A gap by homotopy, when a simple bound is too crude: 6 electrons in 5 orbitals of the cation C[C+](O)O with the three bonds at C2 each 40° out of plane

The cation C₂H₅O₂⁺ (SMILES C[C+](O)O, with its heavy atoms numbered from the left), with the three bonds at C2 each 40° out of plane. Bond lengths in Å: C2–O3 1.27; C2–O4 1.29. We keep 6 electrons in 5 localized RHF/6-31G orbitals, and freeze the other 26. Filled in the mean field: 1 = σ(C2–O4), 2 = π(C2–O3), 3 = p(O4). Empty: 4 = π*(C2–O3), 5 = σ*(C2–O4).
H = Σ h_pq E_pq + ½ Σ (pq|rs) (E_pq E_rs − δ_qr E_ps), where E_pq = a†_p↑ a_q↑ + a†_p↓ a_q↓. It is defined by these rounded integrals, in millihartree, with h_pq = h_qp and (pq|rs) = (qp|rs) = (rs|pq). Any others are small, and are set to zero.
h11 = −4176, h22 = −2940, h33 = −3441, h44 = −2597, h55 = −2738, h12 = −27, h13 = 119, h14 = 17, h15 = 277, h23 = −49, h24 = −50, h25 = −71, h34 = 139, h35 = 22, h45 = −97
(11|11) = 848, (11|22) = 361, (11|33) = 641, (11|44) = 474, (11|55) = 713, (22|22) = 655, (22|33) = 321, (22|44) = 483, (22|55) = 375, (33|33) = 693, (33|44) = 393, (33|55) = 557, (44|44) = 566, (44|55) = 504, (55|55) = 676
(12|12) = 4, (13|13) = 59, (14|14) = 16, (15|15) = 178, (23|23) = 8, (24|24) = 114, (25|25) = 11, (34|34) = 58, (35|35) = 25, (45|45) = 32
(11|12) = 11, (11|13) = −20, (11|14) = −8, (11|15) = −90, (11|23) = −4, (11|24) = 58, (11|25) = 19, (11|34) = −48, (11|35) = −6, (11|45) = 23, (22|12) = 1, (22|13) = −18, (22|14) = 10, (22|15) = 35, (22|23) = −12, (22|24) = −105, (22|25) = 11, (22|34) = 41, (22|35) = −5, (22|45) = 1, (33|12) = 2, (33|13) = −12, (33|14) = −12, (33|15) = −137, (33|23) = −20, (33|24) = 30, (33|25) = 13, (33|34) = −104, (33|35) = −2, (33|45) = 16, (44|12) = 8, (44|13) = −6, (44|14) = 15, (44|15) = 67, (44|23) = 15, (44|24) = 49, (44|25) = 6, (44|34) = 54, (44|35) = −7, (44|45) = 9, (55|12) = 8, (55|13) = −15, (55|14) = −4, (55|15) = −18, (55|23) = 5, (55|24) = 73, (55|25) = 10, (55|34) = −14, (55|35) = −10, (55|45) = 12
(12|13) = 1, (12|14) = 7, (12|15) = 5, (12|23) = 1, (12|24) = 5, (12|25) = 6, (12|34) = 2, (12|35) = 4, (12|45) = 8, (13|14) = −2, (13|15) = −1, (13|23) = −1, (13|24) = 7, (13|25) = 6, (13|34) = −1, (13|35) = −22, (13|45) = 22, (14|15) = 13, (14|23) = 2, (14|24) = 5, (14|25) = 7, (14|34) = 9, (14|35) = 13, (14|45) = 14, (15|23) = 21, (15|24) = 27, (15|25) = −3, (15|34) = 77, (15|35) = −3, (15|45) = −8, (23|24) = 22, (23|25) = −2, (23|34) = 15, (23|45) = −1, (24|25) = −4, (24|34) = 13, (24|35) = −1, (24|45) = 5, (25|34) = −3, (25|35) = 2, (25|45) = 15, (34|45) = −4, (35|45) = 1

The aim is a proved window on the lowest singlet level, starting from an operator below H whose levels can be written down. The exact low levels and their states were computed first, by diagonalization. No proof relies on them, but they were used to pose the problem, and help to choose where to start, which bounds to try or keep and when to stop. A ket such as |22ud0⟩ is the normalized, spin-adapted configuration with those occupations n1, n2, …, where u and d are single electrons that raise and lower the running spin by ½ (Condon–Shortley phases, creators in orbital order). Numbers are shown rounded, so 0.00 need not be exactly zero, and bounds are rounded outwards. Any number whose inputs aren't all shown comes from unrounded values, and a list of the lowest or largest may stop within a tie.

Setting up
E₁ ≤ E₂ ≤ … are the levels of H on the 50 singlet configurations of 6 electrons.
Measure energies from ⟨22200|H|22200⟩ = 2h11 + 2h22 + 2h33 + (11|11) + (22|22) + (33|33) + 4(11|22) + 4(11|33) + 4(22|33) − 2(12|12) − 2(13|13) − 2(23|23) = −2·4176 − 2·2940 − 2·3441 + 848 + 655 + 693 + 4·361 + 4·641 + 4·321 − 2·4 − 2·59 − 2·8 = −13768. The mean field of |22200⟩, F_pq = h_pq + Σ_r n_r [(pq|rr) − ½(pr|rq)], has F11 = −1387, F22 = −933, F33 = −891, F44 = −85, F55 = 338, F12 = −10, F13 = 50, F23 = −90 and F45 = −26, with the rest at most 1 in size.
The lowest diagonal energies:
  |22200⟩ at 0
  ⟨22ud0|H|22ud0⟩ = F44 − F33 − (33|44) + 2(34|34) = −85 + 891 − 393 + 2·58 = 529 (p(O4) → π*)
  ⟨2u2d0|H|2u2d0⟩ = F44 − F22 − (22|44) + 2(24|24) = −85 + 933 − 483 + 2·114 = 593 (π → π*)
  ⟨22u0d|H|22u0d⟩ = F55 − F33 − (33|55) + 2(35|35) = 338 + 891 − 557 + 2·25 = 722 (p(O4) → σ*)
  |u22d0⟩ at 860

A trial state for E₁
Let ψ be the normalized lowest state in a trial space of selected configurations, with the mean μ (an upper bound), the residual r = (H − μ)ψ and the variance σ² = |r|². Select |22200⟩. Then μ = 0.0 and σ² = 72800. Adding a configuration f, with residual r and Δ = H_ff − μ, should lower μ by the second-order gain √(Δ²/4 + r²) − Δ/2 ≈ r²/Δ. Each addition cancels its share of σ², but brings new residuals.
Candidates to add:
  |22020⟩: r = 58, Δ = 1415, gain 2.4, share 5%
  |20220⟩ (π² → π*²): r = 114, Δ = 1213, gain 11, share 18%
  |u2udd⟩ (σ p(O4) → π* σ*): r = 111, Δ = 1863.5, gain 6.6, share 17%
  |u2dud⟩: r = −90, Δ = 1768.5, gain 4.6, share 11%
  |ud2ud⟩: r = −34, Δ = 1588.5, gain 0.73, share 2%
  |02202⟩ (σ² → σ*²): r = 178, Δ = 2478, gain 13, share 44%
Add all but |22020⟩ and |ud2ud⟩, the best four of these for μ. Then μ = −31.97 and σ² = 8200. If the first level is E and the second is at least β > μ, then ⟨(H − E)(H − β)⟩ ≥ 0 gives Temple's bound E ≥ μ − σ²/(β − μ), whose last term is the loss.

Dropping every square
For any occupations ν, put ρ_pp = n_p − ν_p and, for p < q, ρ_pq = E_pq + E_qp. With a and b running over these pairs, H = c + Σ u_a ρ_a + W, where W = ½ Σ (a|b) ρ_a ρ_b and u_pq = h_pq + Σ_r [ν_r (pq|rr) − ½(pr|rq)]. Any part of W with a positive definite matrix is a sum of squares and can be dropped, as in Onsager's argument.
Take ν from |22200⟩, so that u_pq = F_pq + ½ Σ_r (ν_r − 1)(pr|rq):
  u11 = −1387 + ½(848 + 4 + 59 − 16 − 178) = −1028.5
  u22 = −933 + ½(4 + 655 + 8 − 114 − 11) = −662
  u33 = −891 + ½(59 + 8 + 693 − 58 − 25) = −552.5
  u44 = −85 + ½(16 + 114 + 58 − 566 − 32) = −290
  u55 = 338 + ½(178 + 11 + 25 − 32 − 676) = 91
  u15 = −1 + ½(−90 + 6 − 22 − 14 + 18) = −52
  u23 = −90 + ½(1 − 12 − 20 − 13 − 2) = −113
  u24 = −1 + ½(7 − 105 + 15 − 49 − 15) = −74.5
  u34 = 1 + ½(−2 + 22 − 104 − 54 − 1) = −68.5
  u12 = −5.5, u13 = 31.5, u14 = −4.5, u25 = −0.5, u35 = 5.5, u45 = −32
There W has the mean ½ Σ (pq|pq)⟨ρ_pq²⟩ = 16 + 178 + 114 + 11 + 58 + 25 = 402, so c = −402. The rounded matrix (a|b) is positive definite, by an exact check, once 1 is added to each (pq|pq) with p < q. As ρ_pq² ≤ 4, this shows that W ≥ −½·1·4·10 = −20. That leaves the one-electron operator 4064 + Σ u_pq E_pq. Rotating the orbitals to diagonalize u turns its diagonal into −1033.0, −753.8, −481.6, −269.7 and 96.2. The lowest fillings in this sector:
  22200, one singlet: 4064 − 2·1033.0 − 2·753.8 − 2·481.64 = −472.9
  22110, one singlet: −472.895 + 481.639 − 269.748 = −261.004
  22020, one singlet: −472.9 + 2·481.6 − 2·269.7 = −49.1
  21210, one singlet: −472.9 + 753.8 − 269.75 = 11.15
  22101, one singlet: −472.9 + 481.6 + 96.2 = 104.9
  21120, one singlet: −472.9 + 753.8 + 481.6 − 2·269.75 = 223.0
  12210, one singlet: −472.9 + 1033.0 − 269.7 = 290.4
So E₁ ≥ −473, E₂ ≥ −262, E₅ ≥ 104 and E₆ ≥ 223. With β = −262, which isn't above μ, there's no bound yet.

Putting the squares back gradually
Call that one-electron operator B. As V = H − B ≥ 0, every level of H(s) = B + sV rises with s. So start from a level of B that is high enough, and raise s, so that the level below rises towards it. A lower bound on that level there holds for all larger s, which leaves one level fewer to follow (Goerisch's and Plum's homotopy).
The eigenvalues θ₁ ≤ θ₂ ≤ … of H in a trial space of selected configurations (Ritz values) bound the levels from above. Their unit vectors φ_k, with the largest coefficient positive, have residuals r_k = (H − θ_k)φ_k outside that space. Lehmann's bound is Temple's for m states at once. If level m + 1 is at least β > θ_m, then levels 1 to m are at least the eigenvalues, in order, of the matrix L_kl = θ_k δ_kl − r_k·r_l/√((β − θ_k)(β − θ_l)). For every s, select the 44 configurations with at most three electrons moved from |22200⟩. Each bound is L's top eigenvalue. At each stage, scan all the remaining s up to 1, in steps of 0.02, and take the one with the highest bound plus 15s, which favours long steps. The rows show that s, up to two others near it and the one nearest the estimate. The homotopy was run from each of B's levels 3 to 8, in each of two trial spaces. The run below was picked, among those of at most four stages that raise s at least twice, for a wide gap at a low cost. A run with more stages reached β = 98 (computed).
At s = 0, θ₅ = 105 belongs to 0.80|22u0d⟩ − 0.51|2u20d⟩ + …, in which ⟨V⟩ = 748. So it should reach β = 223 near s = 118/748 = 0.16. From the scan:
  s = 0.14: θ₅ = 203.0, L55 = 203.0 − 13.1/20.0 = 202.3, level 5 ≥ 202
  s = 0.16: θ₅ = 216.0, L55 = 216.0 − 17.3/7.00 = 213.5, level 5 ≥ 213
  s = 0.2: θ₅ = 241.4, too far
Take s = 0.16, so E₅ ≥ 213.
At s = 0.16, θ₄ = 151 belongs to 0.55|22020⟩ + 0.52|2u2d0⟩ + …, in which ⟨V⟩ = 1059. So it should reach β = 213 near s = 0.16 + 62/1059 = 0.22. From the scan:
  s = 0.16: θ₄ = 151.3, L44 = 151.3 − 449/61.7 = 144.0, level 4 ≥ 144
  s = 0.2: θ₄ = 193.9, L44 = 193.9 − 759/19.1 = 154.2, the other entries lift the top eigenvalue to 159.0, level 4 ≥ 159
  s = 0.22: θ₄ = 215.0, too far
  s = 0.24: θ₄ = 235.9, too far
Take s = 0.2, so E₄ ≥ 159.
At s = 0.2, θ₃ = 131 belongs to 0.67|2u2d0⟩ − 0.50|2ud20⟩ + …, in which ⟨V⟩ = 658. So it should reach β = 159 near s = 0.2 + 28/658 = 0.24. From the scan:
  s = 0.2: θ₃ = 131.1, L33 = 131.1 − 427/27.9 = 115.8, level 3 ≥ 115
  s = 0.22: θ₃ = 144.1, L33 = 144.074 − 457.05/14.926 = 113.45, level 3 ≥ 113
  s = 0.24: θ₃ = 156.8, L33 = 156.828 − 486/2.172 = −66.9, level 3 ≥ −67
Take s = 0.2, so E₃ ≥ 115.
At s = 0.2, θ₂ = −101 belongs to 0.82|22ud0⟩ − 0.55|2u2d0⟩ + …, in which ⟨V⟩ = 714. So it should reach β = 115 near s = 0.2 + 216/714 = 0.50. From the scan:
  s = 0.38: θ₂ = 18.1, L22 = 18.06 − 109/96.9 = 16.9, level 2 ≥ 16
  s = 0.44: θ₂ = 54.1, L22 = 54.1 − 233/60.9 = 50.3, level 2 ≥ 50
  s = 0.5: θ₂ = 88.8, L22 = 88.8 − 421/26.2 = 72.7, level 2 ≥ 72
Take s = 0.5, so E₂ ≥ 72.

Closing the window on E₁
With β = 72, E₁ ≥ −31.97 − 8200/104 = −111. From here, aim for a window of at most 5 on E₁.

Improving the trial state for E₁
The largest |r| are 49 on |22020⟩, 29 on |02ud2⟩ and 28 on |ud2ud⟩. Totals above each cut:
  above 20: seven configurations, gain 3.4, share 76%
  above 10: 14 configurations, gain 4.8, share 96%
  above 5: 18 configurations, gain 4.9, share 98%
  above 3: 26 configurations, gain 5.0, share 99.6%
This step's goal is to bring the window on E₁ below 4.6. Of the cuts on |r| that were tried (30, 20, 10 and 5), take the highest that meets the goal. Add all above 10, which takes the trial space from five to 19 configurations. Then μ = −37.05 and σ² = 425. So E₁ ≥ −37.05 − 425/109 = −40.95.

Result
So E₁ lies in [−40.95, −37.05], a window of 3.9. Diagonalization gives E₁ = −37.262 and E₂ = 341 (computed).

A second case: 6 electrons in 5 orbitals of the cation C[C+](O)O with the three bonds at C2 each 8° out of plane

The cation C₂H₅O₂⁺ (SMILES C[C+](O)O, with its heavy atoms numbered from the left), with the three bonds at C2 each 8° out of plane. Bond lengths in Å: C2–O3 1.27; C2–O4 1.28. We keep 6 electrons in 5 localized RHF/6-31G orbitals, and freeze the other 26. Filled in the mean field: 1 = σ(C2–O4), 2 = π(C2–O3), 3 = p(O4). Empty: 4 = π*(C2–O3), 5 = σ*(C2–O4).
Now H has these integrals:
h11 = −4161, h22 = −2685, h33 = −3298, h44 = −2575, h55 = −2709, h12 = 6, h13 = 39, h14 = 17, h15 = 246, h23 = −49, h24 = −98, h25 = −14, h34 = 145, h35 = 8, h45 = −42
(11|11) = 864, (11|22) = 317, (11|33) = 645, (11|44) = 504, (11|55) = 744, (22|22) = 683, (22|33) = 264, (22|44) = 434, (22|55) = 343, (33|33) = 696, (33|44) = 414, (33|55) = 579, (44|44) = 550, (44|55) = 524, (55|55) = 705
(12|12) = 3, (13|13) = 65, (14|14) = 22, (15|15) = 183, (23|23) = 7, (24|24) = 93, (25|25) = 5, (34|34) = 80, (35|35) = 28, (45|45) = 37
(11|12) = −1, (11|13) = −8, (11|14) = −6, (11|15) = −86, (11|23) = 8, (11|24) = 73, (11|25) = 6, (11|34) = −51, (11|35) = −2, (11|45) = −1, (22|13) = −5, (22|14) = 1, (22|15) = 48, (22|23) = −13, (22|24) = −127, (22|25) = −2, (22|34) = 52, (22|35) = −2, (22|45) = −3, (33|12) = −2, (33|13) = −4, (33|14) = −6, (33|15) = −138, (33|23) = −12, (33|24) = 52, (33|25) = 4, (33|34) = −125, (33|35) = −1, (33|45) = −1, (44|12) = 2, (44|13) = −4, (44|14) = 2, (44|15) = 64, (44|23) = 19, (44|24) = 49, (44|25) = 2, (44|34) = 49, (55|13) = −5, (55|14) = −3, (55|15) = −35, (55|23) = 11, (55|24) = 72, (55|25) = 5, (55|34) = −26, (55|35) = −2, (55|45) = −1
(12|13) = 5, (12|14) = 7, (12|15) = 3, (12|23) = 1, (12|24) = 2, (12|25) = 3, (12|34) = 1, (12|35) = 4, (12|45) = 8, (13|14) = 3, (13|23) = −1, (13|24) = 1, (13|25) = 9, (13|34) = −1, (13|35) = −23, (13|45) = 34, (14|15) = 3, (14|23) = 1, (14|24) = 2, (14|25) = 7, (14|34) = 2, (14|35) = 18, (14|45) = 19, (15|23) = 20, (15|24) = 16, (15|34) = 93, (15|45) = 1, (23|24) = 19, (23|34) = 16, (24|25) = 2, (24|34) = 6, (24|35) = 1, (24|45) = 2, (25|34) = −1, (25|35) = 2, (25|45) = 12, (34|35) = −1, (35|45) = 1

The aim is a proved window on the lowest singlet level, starting from an operator below H whose levels can be written down. Again the exact levels and states were used to pose the problem, and help to choose where to start, which bounds to try or keep and when to stop.

Setting up
E₁ ≤ E₂ ≤ … are the levels of H on the 50 singlet configurations of 6 electrons.
Measure energies from ⟨22200|H|22200⟩ = 2h11 + 2h22 + 2h33 + (11|11) + (22|22) + (33|33) + 4(11|22) + 4(11|33) + 4(22|33) − 2(12|12) − 2(13|13) − 2(23|23) = −2·4161 − 2·2685 − 2·3298 + 864 + 683 + 696 + 4·317 + 4·645 + 4·264 − 2·3 − 2·65 − 2·7 = −13291. The mean field of |22200⟩ has F11 = −1441, F22 = −850, F33 = −856, F44 = −66, F55 = 407, F13 = 16, F23 = −63 and F45 = −56, with the rest at most 2 in size.
The lowest diagonal energies:
  |22200⟩ at 0
  ⟨22ud0|H|22ud0⟩ = F44 − F33 − (33|44) + 2(34|34) = −66 + 856 − 414 + 2·80 = 536 (p(O4) → π*)
  ⟨2u2d0|H|2u2d0⟩ = F44 − F22 − (22|44) + 2(24|24) = −66 + 850 − 434 + 2·93 = 536 (π → π*)
  ⟨22u0d|H|22u0d⟩ = F55 − F33 − (33|55) + 2(35|35) = 407 + 856 − 579 + 2·28 = 740 (p(O4) → σ*)
  |2ud20⟩ at 872

A trial state for E₁
Select |22200⟩. Then μ = 0.0 and σ² = 79900.
Candidates to add:
  |22020⟩ (p(O4)² → π*²): r = 80, Δ = 1330, gain 4.8, share 8%
  |20220⟩ (π² → π*²): r = 93, Δ = 1251, gain 6.9, share 11%
  |u2udd⟩ (σ p(O4) → π* σ*): r = 130, Δ = 1933.5, gain 8.7, share 21%
  |u2dud⟩: r = −111, Δ = 1824.5, gain 6.7, share 15%
  |02202⟩ (σ² → σ*²): r = 183, Δ = 2655, gain 13, share 42%
Add all but |22020⟩, the best four of these for μ. Then μ = −31.68 and σ² = 9350.

Dropping every square
Take ν from |22200⟩, so that u_pq = F_pq + ½ Σ_r (ν_r − 1)(pr|rq):
  u11 = −1441 + ½(864 + 3 + 65 − 22 − 183) = −1077.5
  u22 = −850 + ½(3 + 683 + 7 − 93 − 5) = −552.5
  u33 = −856 + ½(65 + 7 + 696 − 80 − 28) = −526
  u44 = −66 + ½(22 + 93 + 80 − 550 − 37) = −262
  u55 = 407 + ½(183 + 5 + 28 − 37 − 705) = 144
  u15 = 0 + ½(−86 + 3 − 23 − 19 + 35) = −45
  u24 = 2 + ½(7 − 127 + 16 − 49 − 12) = −80.5
  u34 = 0 + ½(3 + 19 − 125 − 49 − 1) = −76.5
  u13 = 9.5, u14 = −4, u23 = −77, u25 = −2, u35 = −0.5, u45 = −53.5
There W has the mean ½ Σ (pq|pq)⟨ρ_pq²⟩ = 22 + 183 + 93 + 5 + 80 + 28 = 411, so c = −411. The rounded matrix (a|b) is positive definite, by an exact check, once 0.5 is added to each (pq|pq) with p < q. As ρ_pq² ≤ 4, this shows that W ≥ −½·0.5·4·10 = −10. That leaves the one-electron operator 3891 + Σ u_pq E_pq. Rotating the orbitals to diagonalize u turns its diagonal into −1079.3, −649.5, −461.2, −236.7 and 152.7. The lowest fillings in this sector:
  22200, one singlet: 3891 − 2·1079.3 − 2·649.5 − 2·461.2 = −489.0
  22110, one singlet: −489.0 + 461.2 − 236.7 = −264.5
  21210, one singlet: −489.0 + 649.45 − 236.72 = −76.3
  22020, one singlet: −489.0 + 2·461.2 − 2·236.72 = −40.04
  22101, one singlet: −489.0 + 461.2 + 152.7 = 124.9
  21120, one singlet: −489.0 + 649.45 + 461.2 − 2·236.72 = 148.2
So E₁ ≥ −489, E₂ ≥ −265, E₄ ≥ −41 and E₅ ≥ 124. With β = −265, which isn't above μ, there's no bound yet.

Putting the squares back gradually
For every s, select the 44 configurations with at most three electrons moved from |22200⟩. The homotopy was run from each of B's levels 3 to 8, in each of two trial spaces. The run below was picked, among those of at most four stages that raise s at least twice, for a wide gap at a low cost. A run with more stages reached β = 84 (computed).
At s = 0, θ₄ = −40 belongs to 0.69|2ud20⟩ + 0.56|22020⟩ + …, in which ⟨V⟩ = 1118. So it should reach β = 124 near s = 164/1118 = 0.15. From the scan:
  s = 0: θ₄ = −40.0, L44 = −40.0 − 12.8/164 = −40.1, level 4 ≥ −41
  s = 0.04: θ₄ = 5.6, L44 = 5.6 − 30.4/118 = 5.3, level 4 ≥ 5
  s = 0.12: θ₄ = 97.3, L44 = 97.3 − 412/26.7 = 81.9, level 4 ≥ 81
  s = 0.14: θ₄ = 119.9, L44 = 119.9 − 554.8/4.10 = −15.4, the other entries lift the top eigenvalue to 16.7, level 4 ≥ 16
Take s = 0.12, so E₄ ≥ 81.
At s = 0.12, θ₃ = 3 belongs to 0.65|2u2d0⟩ + 0.55|22ud0⟩ + …, in which ⟨V⟩ = 633. So it should reach β = 81 near s = 0.12 + 78/633 = 0.24. From the scan:
  s = 0.18: θ₃ = 40.8, L33 = 40.8 − 207/40.2 = 35.7, level 3 ≥ 35
  s = 0.22: θ₃ = 65.2, L33 = 65.2 − 291/15.8 = 46.8, level 3 ≥ 46
  s = 0.24: θ₃ = 77.3, L33 = 77.27 − 333/3.73 = −12.0, level 3 ≥ −12
  s = 0.26: θ₃ = 89.2, too far
Take s = 0.22, so E₃ ≥ 46.
At s = 0.22, θ₂ = −79 belongs to 0.74|22ud0⟩ − 0.65|2u2d0⟩ + …, in which ⟨V⟩ = 730. So it should reach β = 46 near s = 0.22 + 125/730 = 0.39. From the scan:
  s = 0.32: θ₂ = −9.9, L22 = −9.92 − 35.1/55.9 = −10.55, level 2 ≥ −11
  s = 0.38: θ₂ = 28.3, L22 = 28.3 − 115/17.7 = 21.8, level 2 ≥ 21
  s = 0.4: θ₂ = 40.6, L22 = 40.62 − 156.6/5.38 = 11.5, level 2 ≥ 11
  s = 0.42: θ₂ = 52.7, too far
Take s = 0.38, so E₂ ≥ 21.

Closing the window on E₁
With β = 21, E₁ ≥ −31.68 − 9350/52.7 = −210. From here, aim for a window of at most 1 on E₁.

Improving the trial state for E₁
The largest |r| are 69 on |22020⟩, 28 on |02ud2⟩ and 28 on |22002⟩. Totals above each cut:
  above 20: five configurations, gain 4.6, share 78%
  above 10: 10 configurations, gain 5.9, share 95%
  above 5: 17 configurations, gain 6.1, share 99.2%
  above 2: 24 configurations, gain 6.1, share 99.9%
This step's goal is to bring the window on E₁ below 0.92. Of the cuts on |r| that were tried (50, 30, 20, 10, 5 and 3), take the highest that meets the goal. Add all above 3, and then any whose new residuals are above it, which takes the trial space from five to 32 configurations. Then μ = −39.05 and σ² = 26.2. So E₁ ≥ −39.05 − 26.2/60.05 = −39.49.

Result
So E₁ lies in [−39.49, −39.05], a window of 0.44. Diagonalization gives E₁ = −39.063 and E₂ = 349 (computed).